Two-electron density-matrix bounds for HBSH, (9e, 8o)

The model geometry is planar Cs, with these bond lengths in Å: B–S 1.75; B–H1 1.20; S–H2 1.36. Angles: H1–B–S 124°, H2–S–B 99°. Dihedral: H1–B–S–H2 180°. H is the Coulomb Hamiltonian of 9 electrons in the 8 natural orbitals of a ²A′ CASSCF/cc-pVDZ solution, with 7 inner orbitals (6 a′, 1 a″) kept full. This finite model is defined by its integrals in double precision, and its lower bounds say nothing about the continuum.

Orbitals (Cs labels; main atomic weights; outer means beyond the valence shells):
1 (a′): σ(B–S, S–H2); S 3s 70%, B 2p 15%
2 (a′): σ(S–H2); S 3p 66%, H2 1s 24%
3 (a″): π(B–S); S 3p 86%, B 2p 14%
4 (a′): σ(B–S); S 3p 59%, H2 1s 13%
5 (a′): on B; B 2p 70%, B 2s 24%
6 (a′): σ*(S–H2); S 3p 43%, H2 1s 39%
7 (a″): partly outer
8 (a′): σ*(B–S); S 3p 18%, B 2p 16%, S 3s 13%, non-valence 34%

The determinant Φ with occupations |22221000⟩ and unpaired spins up lies at −423.3365 hartree. E is H's lowest doublet eigenvalue, in millihartree (mEh) from there, and −E will be called the correlation energy. How closely does each positivity condition bound E, and what does it forbid?

Energy bounds are rounded outwards (lower ones down, upper ones up). The gaps and percentages that follow come from the printed numbers, and are rounded down where marked ≥.

⟨H⟩ is linear in the one- and two-electron density matrices (the moments), so its minimum under conditions that every state obeys is a lower bound, here certified in interval arithmetic. The minimizing moments are called the optimum. With annihilators a, occupations n = a†a and their total N, ⟨B†B⟩ ≥ 0 for any linear combination B of monomials aa (D), a†a† (Q) or a†a (G). For aaa (T1) or a†aa (T2), the three-electron terms cancel in ⟨B†B + BB†⟩ ≥ 0. With S_z = S = 1/2, the sum rules are ⟨X(N↑ − 5)⟩ = ⟨X(N↓ − 4)⟩ = ⟨XS₊⟩ = 0 for X = 1 or a†a. They fix 10 ↑↑, 20 ↑↓ and 6 ↓↓ electron pairs, and 3, 12 and 6 hole pairs. The 1,596 distinct moments fill blocks of these sizes.
operators | A′ | A″
D, Q, ΔS_z = 0 | 40 | 24
D, Q, ΔS_z = ±1 | 16 | 12
G, ΔS_z = 0 | 80 | 48
G, ΔS_z = ±1 | 40 | 24
T1, ΔS_z = ±1/2 | 120 | 104
T1, ΔS_z = ±3/2 | 26 | 30
T2, ΔS_z = ±1/2 | 408 | 328
T2, ΔS_z = ±3/2 | 120 | 104

H couples Φ by V = 97 mEh to a function with occupations |20221200⟩ that lies Δ = 1119 above it, so those two alone reach about Δ/2 − √(V² + Δ²/4) = −8.3. Full CI (1,204 ²A′ functions) gives a state Ψ with the leading weights |22221000⟩ 0.957, |20221200⟩ 0.0067, |22111011⟩ 0.0054, |22021020⟩ 0.0051, |22111110⟩ 0.0033, |21211101⟩ 0.0021 and occupations 1.996, 1.975, 1.973, 1.972, 1.002, 0.032, 0.029, 0.021. Ψ proves E ≤ −57.641 and is numerically exact, so a lower bound's gap to that is its own slack. Among cheaper upper bounds, CISD (148 functions) gives −55.72, CISDT (504 functions) gives −56.33 and CISDTQ (936 functions) gives −57.621, with excitations counted by orbital occupations.

In the ladder, Pauli caps each spin orbital at one electron. An eigenvalue is the least value of a condition's mean square over B with coefficients of norm 1, and the last column has those below −10⁻⁵ of the next two conditions, at each optimum.
conditions | E ≥ | gap | gap over −E | seconds | eigenvalues
D | −4715 | 4657.359 | 8080% | 1.3 | Q −3.3, G −15
D+Pauli | −2867 | 2809.359 | 4874% | 1.2 | Q −1.0, G −5.9
DQ | −303 | 245.359 | 426% | 1.3 | G −0.98, T1 −0.25
DG | −80.3 | 22.659 | 39% | 1.8 | Q −0.039, T1 −0.038
DQG | −68.85 | 11.209 | 19% | 1.9 | T1 −0.0071, T2 −0.011
DQG+T1 | −61.66 | 4.019 | 7.0% | 3.2 | T2 −0.0028
DQG+T2 | −57.868 | 0.227 | 0.39% | 23 | T1 −0.00006
DQG+T1+T2 | −57.866 | 0.225 | 0.39% | 24 | –

D alone lets orbital 4 [σ(B–S)] hold 4.18 electrons, and Pauli closes 40% of the D gap.

The D+Pauli optimum violates Q, for example on orbitals 1 [σ(B–S, S–H2)] and 5 [on B]. For B = a†₁↑a†₅↑, B†B = (1−n₁↑)(1−n₅↑) = 1 − n₁↑ − n₅↑ + n₁↑n₅↑ has the rounded mean 0.000 in Ψ, but −0.710 in that optimum. In all, Q closes 91% of the D+Pauli gap. Imposing this inequality alone gives E ≥ −2839, or 1.1% of the gain from Q. All of Q on these 2 orbitals gives E ≥ −2797, or 2.7% of that gain.

The DQ optimum violates G, for example on orbitals 7 [partly outer] and 8 [σ*(B–S)]. Take B₁ = a†₈↑a₇↓ and B₂ = a†₇↑a₈↓.
rounded mean of | Ψ | DQ
B₁†B₁ = n₇↓(1−n₈↑) = n₇↓ − n₇↓n₈↑ | 0.012 | 0.005
B₂†B₂ = (1−n₇↑)n₈↓ = n₈↓ − n₇↑n₈↓ | 0.009 | −0.018
B₁†B₂ = a†₇↓a₈↑a†₇↑a₈↓ = −a†₇↑a†₇↓a₈↓a₈↑ | −0.005 | −0.079
The last column's −0.018 for B₂ is already impossible, and the cross term makes it worse. For B = B₁ + B₂, ⟨B†B⟩ = 0.005 − 0.018 − 2×0.079 = −0.171, against 0.011 in Ψ. In all, G closes 95% of the DQ gap. Imposing this 2×2 block alone gives E ≥ −298, or 2.1% of the gain from G. All of G on these 2 orbitals gives E ≥ −289, or 6.0% of that gain.

The DG optimum violates Q, for example on orbitals 2 [σ(S–H2)], 3 [π(B–S)] and 7 [partly outer]. Take B₁ = a†₇↑a†₇↓, B₂ = a†₃↑a†₃↓ and B₃ = a†₂↑a†₂↓.
rounded mean of | Ψ | DG
B₁†B₁ = (1−n₇↑)(1−n₇↓) = 1 − n₇↑ − n₇↓ + n₇↑n₇↓ | 0.979 | 0.973
B₂†B₂ = (1−n₃↑)(1−n₃↓) = 1 − n₃↑ − n₃↓ + n₃↑n₃↓ | 0.007 | 0.008
B₃†B₃ = (1−n₂↑)(1−n₂↓) = 1 − n₂↑ − n₂↓ + n₂↑n₂↓ | 0.009 | 0.007
B₁†B₂ = a₇↓a₇↑a†₃↑a†₃↓ = a†₃↑a†₃↓a₇↓a₇↑ | −0.072 | −0.088
B₁†B₃ = a₇↓a₇↑a†₂↑a†₂↓ = a†₂↑a†₂↓a₇↓a₇↑ | −0.010 | −0.016
B₂†B₃ = a₃↓a₃↑a†₂↑a†₂↓ = a†₂↑a†₂↓a₃↓a₃↑ | 0.002 | −0.010
For B = B₁ + 6B₂ + 5B₃, the last column gives ⟨B†B⟩ = 0.973 + 36×0.008 + 25×0.007 − 12×0.088 − 10×0.016 − 60×0.010 = −0.380, against 0.612 in Ψ. In all, Q closes 51% of the DG gap. Imposing this 3×3 block alone gives E ≥ −80.1, or 1.7% of the gain from Q. All of Q on these 3 orbitals gives E ≥ −80.1, or 1.7% of that gain.

The DQG optimum violates T1, for example on orbitals 3 [π(B–S)], 7 [partly outer] and 8 [σ*(B–S)]. For B = a₈↓a₇↑a₃↑ (braces are anticommutators), {B†, B} = n₃↑n₇↑n₈↓ + (1−n₃↑)(1−n₇↑)(1−n₈↓) = 1 − n₃↑ − n₇↑ − n₈↓ + n₃↑n₇↑ + n₃↑n₈↓ + n₇↑n₈↓ has the mean 0.0011 in Ψ, but −0.0011 in that optimum. In all, T1 closes 64% of the DQG gap. Imposing this inequality alone gains next to nothing. All of T1 on these 3 orbitals gives E ≥ −68.81, or 0.6% of the gain from T1.

The DQG optimum violates T2, for example on orbitals 3 [π(B–S)], 4 [σ(B–S)], 7 [partly outer] and 8 [σ*(B–S)]. Take B₁ = a†₇↓a₈↑a₇↑ and B₂ = a†₄↓a₇↑a₃↑.
rounded mean of | Ψ | DQG
{B₁†, B₁} = n₇↑(1−n₇↓)n₈↑ + (1−n₇↑)n₇↓(1−n₈↑) = n₇↓ − n₇↑n₇↓ + n₇↑n₈↑ − n₇↓n₈↑ | 0.0065 | 0.0076
{B₂†, B₂} = n₃↑(1−n₄↓)n₇↑ + (1−n₃↑)n₄↓(1−n₇↑) | 0.0037 | 0.0018
{B₁†, B₂} = −[n₇↑ + (1−n₇↑)]a†₄↓a†₈↑a₇↓a₃↑ = −a†₄↓a†₈↑a₇↓a₃↑ | −0.0034 | −0.0063
In the last column the cross term's size exceeds the Cauchy–Schwarz limit √(0.0076×0.0018) = 0.0037. For B = B₁ + B₂, ⟨B†B + BB†⟩ = 0.0076 + 0.0018 − 2×0.0063 = −0.0032, against 0.0034 in Ψ. In all, T2 closes 98% of the DQG gap. Imposing this 2×2 block alone gives E ≥ −68.80, or 0.5% of the gain from T2. All of T2 on these 4 orbitals gives E ≥ −68.41, or 4.0% of that gain.

The DQG+T1 optimum violates T2, for example on orbitals 1 [σ(B–S, S–H2)], 3 [π(B–S)], 7 [partly outer] and 8 [σ*(B–S)]. Take B₁ = a†₈↓a₃↓a₁↓ and B₂ = a†₁↑a₇↑a₁↓.
rounded mean of | Ψ | DQG+T1
{B₁†, B₁} = n₁↓n₃↓(1−n₈↓) + (1−n₁↓)(1−n₃↓)n₈↓ = n₈↓ + n₁↓n₃↓ − n₁↓n₈↓ − n₃↓n₈↓ | 0.97922 | 0.97735
{B₂†, B₂} = (1−n₁↑)n₁↓n₇↑ + n₁↑(1−n₁↓)(1−n₇↑) | 0.00104 | 0.00007
{B₁†, B₂} = [n₁↓ + (1−n₁↓)]a†₁↑a†₃↓a₈↓a₇↑ = a†₁↑a†₃↓a₈↓a₇↑ | 0.01001 | 0.01222
In the last column the cross term's size exceeds the Cauchy–Schwarz limit √(0.97735×0.00007) = 0.00827. For B = B₁ − 55B₂, ⟨B†B + BB†⟩ = 0.97735 + 3025×0.00007 − 110×0.01222 = −0.15510, against 3.02412 in Ψ. In all, T2 closes 94% of the DQG+T1 gap. Imposing this 2×2 block alone gains next to nothing. All of T2 on these 4 orbitals gains next to nothing.

The optima's moments, here and above, are uncertified. In this selection, n with no arrow counts both spins, and S is an orbital's spin.
rounded mean of | Ψ | DQG+T1+T2 | DQG+T1 | DQG | DQ
n₁ | 1.996 | 1.996 | 1.995 | 1.992 | 1.922
n₂ | 1.975 | 1.974 | 1.972 | 1.971 | 1.697
n₃ | 1.973 | 1.973 | 1.969 | 1.966 | 1.757
n₄ | 1.972 | 1.972 | 1.971 | 1.967 | 1.764
n₅ | 1.002 | 1.002 | 1.002 | 1.003 | 1.023
n₆ | 0.032 | 0.032 | 0.035 | 0.037 | 0.354
n₇ | 0.029 | 0.029 | 0.033 | 0.039 | 0.269
n₈ | 0.021 | 0.022 | 0.024 | 0.026 | 0.214
a†₆↑a†₆↓a₂↓a₂↑ | −0.082 | −0.082 | −0.084 | −0.090 | −0.146
a†₇↑a†₇↓a₃↓a₃↑ | −0.072 | −0.072 | −0.073 | −0.071 | −0.296
a†₆↑a†₆↓a₄↓a₄↑ | −0.043 | −0.043 | −0.045 | −0.047 | −0.081
S₃·S₇ | −0.007 | −0.007 | −0.007 | −0.007 | 0.005
S₄·S₈ | −0.004 | −0.004 | −0.004 | −0.004 | 0.003

So −57.866 ≤ E ≤ −57.641. CISD provably holds at least 55.72/68.85 ≥ 80.9% of the correlation energy by DQG, and 55.72/57.866 ≥ 96.2% by DQG+T1+T2.